Error bounds on the C3–C4 spin correlation in triplet m-xylylene

m-Xylylene, C₈H₈, is the planar ring C(CH₂)–CH–C(CH₂)–CH–CH–CH, numbered 1 to 6 in that order, with C7 on C1 and C8 on C3. The ring atoms lie on a circle in the yz plane, with z pointing from its centre to C2 and numbers increasing from +z towards +y, and outside bonds are radial (120° angles within substituents). Its bonds, and their symmetric copies, are C1–C2 = 1.42, C3–C4 = 1.43, C4–C5 = 1.39, C1–C7 = 1.41 and C–H = 1.09 Å. Ĥ is the Coulomb Hamiltonian of 8 π electrons (48 more are frozen) in 8 orbitals: π₁² π₂² π₃² π₄¹ π₅¹ of Hartree–Fock (ROHF) in cc-pVDZ, and the 3 virtual π combinations closest to the STO-3G space. Its rounded integrals define a finite-basis problem, not the continuum one. Energies are in mEh, with totals counted from E(ROHF) = −307.548 Eh. The spin-averaged Fock levels are π₁ −507, π₂ −373 (24% each on C1 and C3), π₃ −352 (35% on C5), π₄ −103 (42% each on C7 and C8), π₅ −101 (37% each on C7 and C8), π₆ 264 (37% on C5), π₇ 297 (26% each on C1 and C3) and π₈ 481 (18% each on C1 and C3). Percentages are uncertified weights of orbitals on atoms and, below, of vectors in excitations i → a of the ROHF determinant (only the largest are listed).

ψ is the lowest of 1192 ³B₂ states (in C₂v), and A is the C3–C4 spin correlation, the scalar product of the π spins on the two atoms, averaged over its C₂v images. Operators are projected on these states. Atomic orbitals are the valence STO-3G functions, projected on the active orbitals and Löwdin-orthogonalized. Enclose ⟨A⟩ in ψ from the means E, a and standard deviations σ, Δ of Ĥ, A in trial states φ: configuration interaction with at most a given number of unpaired electrons, the seniority. A sharp floor under the second level may be used. Bounds are rounded outwards. Widths are taken from the printed bounds; other table entries, intermediate steps and diagnostics use unrounded values.

As an exception, ratios quoted in the text come from the printed numbers. Bounds on sin θ and the margin after ± are rounded up, and the worst-case cos θ down.

On the ³B₂ states, verified factorizations give A₋ = −0.75 ≤ A ≤ A₊ = 0.25. The determinant's Δ² = 0.220² is 22% π₁ π₂ → π₇ π₈, 11% π₃ → π₈ and 11% π₁ → π₆, and its σ² = 231² is 11% π₂ π₃ → π₆ π₇, 9.8% π₁ π₃ → π₆ π₈ and 9.4% π₁ π₂ → π₇ π₈. The second ³B₂ level (28% π₂ → π₅), rounded down, is β = 66. A verified Cholesky factorization of Ĥ − β plus a rank-one term proves that only ψ lies below it (this step needs the whole matrix, and is not timed below).

Write ψ = φ cos θ + χ sin θ, with χ ⊥ φ. Any admixture of levels above β adds to the spread of φ's energy, so (Temple, Eckart) tan θ ≤ σ/(β − E), which for seniority 6 is 44.66/(66 + 82.3): at worst, sin θ = 0.2884 and cos θ = 0.9575. If B ⪰ 0 has mean b in φ, Cauchy–Schwarz gives ⟨B⟩ ≥ ⟨ψ|B|φ⟩²/b ≥ (b cos θ − Δ sin θ)²/b for a positive bracket (Weinhold). Here a = −0.163 and Δ = 0.2564. For B = A + 0.75 the bracket is 0.587×0.9575 − 0.2564×0.2884 = 0.488, so ⟨A⟩ ≥ −0.75 + 0.488²/0.587 ≈ −0.35. For B = 0.25 − A the bracket is 0.413×0.9575 − 0.2564×0.2884 = 0.322, so ⟨A⟩ ≤ 0.25 − 0.322²/0.413 ≈ 0.00. Without Δ, the bound a ± (A₊ − A₋) sin θ = −0.163 ± 0.289 is 1.7 times as wide.

The same steps for each trial state, with the milliseconds taken to find it, give:
φ | dimension | ms | E | σ | a | Δ | sin θ ≤ | lower | upper
ROHF | 1 | <0.1 | 0.0 | 231 | −0.126 | 0.220 | 0.962 | A₋ | A₊
seniority 2 | 300 | 6 | −23.7 | 195 | −0.141 | 0.229 | 0.909 | A₋ | A₊
seniority 4 | 930 | 110 | −56.8 | 161 | −0.130 | 0.237 | 0.796 | −0.70 | A₊
seniority 6 | 1164 | 230 | −82.3 | 44.7 | −0.163 | 0.256 | 0.289 | −0.35 | 0.00

The width at seniority 6 is 9.4 times 0.0373, the distance from ROHF's −0.1259 to the uncertified true −0.1632.

Diagonalization (uncertified) gives E₀ = −83.60 and ⟨A⟩ = −0.1632, and locates the slack. For some of the trial states, the table compares the bound on sin θ that an exact E₀ would allow with the true value, and then shows what the error χ is made of and how much it changes ⟨A⟩:
φ | E − E₀ | Eckart's √((E − E₀)/(β − E₀)) | true sin θ | χ | unsigned cosine of χ and (A − a)φ | linear term, sin 2θ ⟨χ, Aφ⟩ | ⟨A⟩ − a
seniority 6 | 1.3 | 0.093 | 0.033 | 81% triples | 0.0031 | −5.3×10⁻⁵ | 3.9×10⁻⁵

At seniority 6, the bound on sin θ is 8.8 times the truth: it allows for an error only 150 above E₀, while the root-mean-square excitation is 1340. For seniority 6, (A − a)φ is 64% doubles and χ mainly triples, and taking the two as parallel overstates the linear term 320-fold.

With seniority 6's sin θ ≤ 0.289, the same quantity at some other places (* averaged over equivalent places) is bounded too:
place | range | ROHF | a | Δ | lower | upper
C1–C2* | [−0.5, 0.25] | −0.141 | −0.196 | 0.245 | −0.341 | −0.034
C4–C5* | [−0.5, 0.25] | −0.17 | −0.257 | 0.238 | −0.390 | −0.092
C1–C7* | [−0.75, 0.25] | −0.08 | −0.22 | 0.293 | −0.42 | −0.03
C1–C3 | [−0.75, 0.25] | −3×10⁻⁵ | 0.03 | 0.237 | −0.17 | 0.16
C1–C4* | [−0.75, 0.25] | −0.03 | −0.06 | 0.228 | −0.24 | 0.08
C1–C5* | [−0.5, 0.25] | −3×10⁻⁵ | 0.032 | 0.173 | −0.103 | 0.135
C1–C8* | [−0.75, 0.25] | −0.001 | −0.04 | 0.251 | −0.24 | 0.11